Heat-bath dynamics of a binary source with two bits of memory

A doubly infinite stationary sequence of bits continues with a 1 after 00, 01, 10 and 11 with probabilities 1/3, 3/4, 1/3 and 1/4. At rate 1 each site is redrawn given all the others. Bound the generator's gap Δ in equilibrium.

All bounds are rounded outwards (lower ones down, upper ones up), and net rates are rounded down. The percentage width comes from the printed bounds.

Minus the generator is H = Σhᵢ, with projectors hᵢ = 1 − (conditional average over site i). In each context, with a dot for that site, the odds of 0:1 are
16:3 in 00·00 00·01 10·00 10·01
8:27 in 00·10 01·00 01·01 10·10
8:3 in 00·11 10·11 11·00 11·01
4:27 in 01·10
4:3 in 01·11 11·10
12:1 in 11·11

Path coupling gives Δ ≥ κ if a one-site difference between two copies always heals faster, by κ, than it spreads. It spreads to a neighbour at the difference of that neighbour's two flip rates. The worst contexts, one for each net rate:
context | healing rate | spreading rates at offsets −2,−1,1,2 | net
0011·1111 | 1 | 192/385, 12/35, 28/143, 32/91 | −177/455
0010·1010 | 1 | 0, 12/35, 408/665, 96/217 | −0.399
0001·0100 | 1 | 192/385, 408/665, 12/35, 0 | −0.456
0011·1110 | 1 | 192/385, 12/35, 28/143, 96/217 | −0.480
0011·1100 | 1 | 192/385, 12/35, 12/35, 192/385 | −263/385
So it fails.

H² is H plus anticommutators, and only nearby ones can be negative. They obey {hᵢ,hⱼ} ≥ −c(hᵢ + hⱼ), with c the largest canonical correlation below 1 between the two sites, given the rest. The leading cases at each distance, one for each nonzero value:
context | joint weights | c²
00··00 | [[128,24], [24,81]] | 9792²/(152·105·152·105) = 166464/442225
00··10 | [[64,216], [12,81]] | 2592²/(280·93·76·297) = 2592/226765
00··11 | [[64,24], [12,9]] | 288²/(88·21·76·33) = 288/16093
01··10 | [[32,108], [108,81]] | 9072²/(140·189·140·189) = 144/1225
01··11 | [[32,12], [108,9]] | 1008²/(44·117·140·21) = 48/715
11··11 | [[32,12], [12,1]] | 112²/(44·13·44·13) = 784/20449
00·1·00 | [[64,216], [216,81]] | 41472²/(280·297·280·297) = 36864/148225
00·1·10 | [[32,216], [108,81]] | 20736²/(248·189·140·297) = 18432/83545
00·1·11 | [[32,24], [108,9]] | 2304²/(56·117·140·33) = 6144/35035
01·1·10 | [[16,108], [108,81]] | 10368²/(124·189·124·189) = 9216/47089
01·1·11 | [[16,12], [108,9]] | 1152²/(28·117·124·21) = 3072/19747
11·1·11 | [[16,12], [12,1]] | 128²/(28·13·28·13) = 1024/8281
So c ≤ 408/665 and 192/385 at distances 1 and 2: H² ≥ (1 − 2Σc)H has coefficient −1.22 and fails.

The transfer matrix on 00, 01, 10, 11 is [[8,4,0,0], [0,0,3,9], [8,4,0,0], [0,0,9,3]]/12. From x(x − 1)(12x² + x + 2) = 0 its top eigenvalue is 1, with left vector (2, 1, 1, 1) and right (1, 1, 1, 1). So P(000) = 4/15, P(001) = 2/15, P(010) = 1/20, P(011) = 3/20, P(100) = 2/15, P(101) = 1/15, P(110) = 3/20, P(111) = 1/20.

Upper bounds. A test function Σₓe^(ikx)uₓ gives Δ ≤ f/S, its Dirichlet form over its variance, per site. Below, [w] is 1 where the string w occurs and 0 elsewhere. For u = [0] at k = π/2, f sums probability × rate × |change|² over one direction of each move that contributes: 0(1→0)0 1/20 × 16/19 × 1; 0(1→0)10 9/80 × 8/35 × 1; 0(1→0)11 3/80 × 8/11 × 1; 01(1→0)0 9/80 × 8/35 × 1; 01(1→0)10 9/320 × 4/31 × 1; 01(1→0)11 3/320 × 4/7 × 1; 11(1→0)0 3/80 × 8/11 × 1; 11(1→0)10 3/320 × 4/7 × 1; 11(1→0)11 1/320 × 12/13 × 1. S is the Fourier sum of the covariances at all distances. The best few distinct bounds from each length of string, with k the best multiple of π/2 or π/3 for each u:
u | mean | covariance at distance 0, 1, … | k | S | f | Δ ≤
[0] | 3/5 | 6/25, 1/25, −13/300 | π/2 | 174/505 | 0.1653 | 0.480
[00] | 2/5 | 6/25, 8/75, 4/225 | 0 | 34/75 | 0.2744 | 0.606
[11] | 1/5 | 4/25, 1/100, −11/400 | π/2 | 114/505 | 0.14043 | 0.623
[000] | 4/15 | 44/225, 8/75, 32/675 | 0 | 68/135 | 0.3186 | 0.633
[011] | 3/20 | 51/400, −9/400, −9/400 | π/2 | 291/1616 | 0.1339 | 0.744
[0000] | 8/45 | 296/2025, 176/2025, 32/675, 128/6075 | 0 | 2776/6075 | 0.3195 | 0.700
Optimizing u on 3, 4, 5, 7, 9 sites (4, 8, 16, 64, 256 parameters, 0.8 s) gives Δ ≤ 0.4433, 0.4419, 0.4409, 0.4407, 0.4407 at k = 23π/48.

Lower bounds. Let εₘ be the least nonzero level of m consecutive terms with the worst fixed boundary. Terms more than 2 apart commute, so their products are ≥ 0, and ‖h‖ ≤ 1. Squaring the block and adding its translates, as Knabe did, then gives Δ ≥ (mεₘ − 2²)/(m − 2), which no length below makes positive. A semidefinite program also finds a γ for which H² − γH splits into positive m-term pieces and positive distant products, so Δ ≥ γ.
m | largest matrix | εₘ ≥ | that boundary | unknowns in the program | γ | seconds
3 | 8 | 0.4099 | 00…11 | 96 | 0.393 | 0.09
4 | 16 | 0.4241 | 00…10 | 448 | 0.4311 | 0.2
5 | 32 | 0.4312 | 00…00 | 1920 | 0.4387 | 2
6 | 64 | 0.4256 | 00…00 | – | not run | 0.05
7 | 128 | 0.4289 | 00…00 | – | not run | 0.2
8 | 256 | 0.4308 | 00…00 | – | not run | 0.8

So 0.4387 ≤ Δ ≤ 0.4407, a width of 0.45% of the upper bound.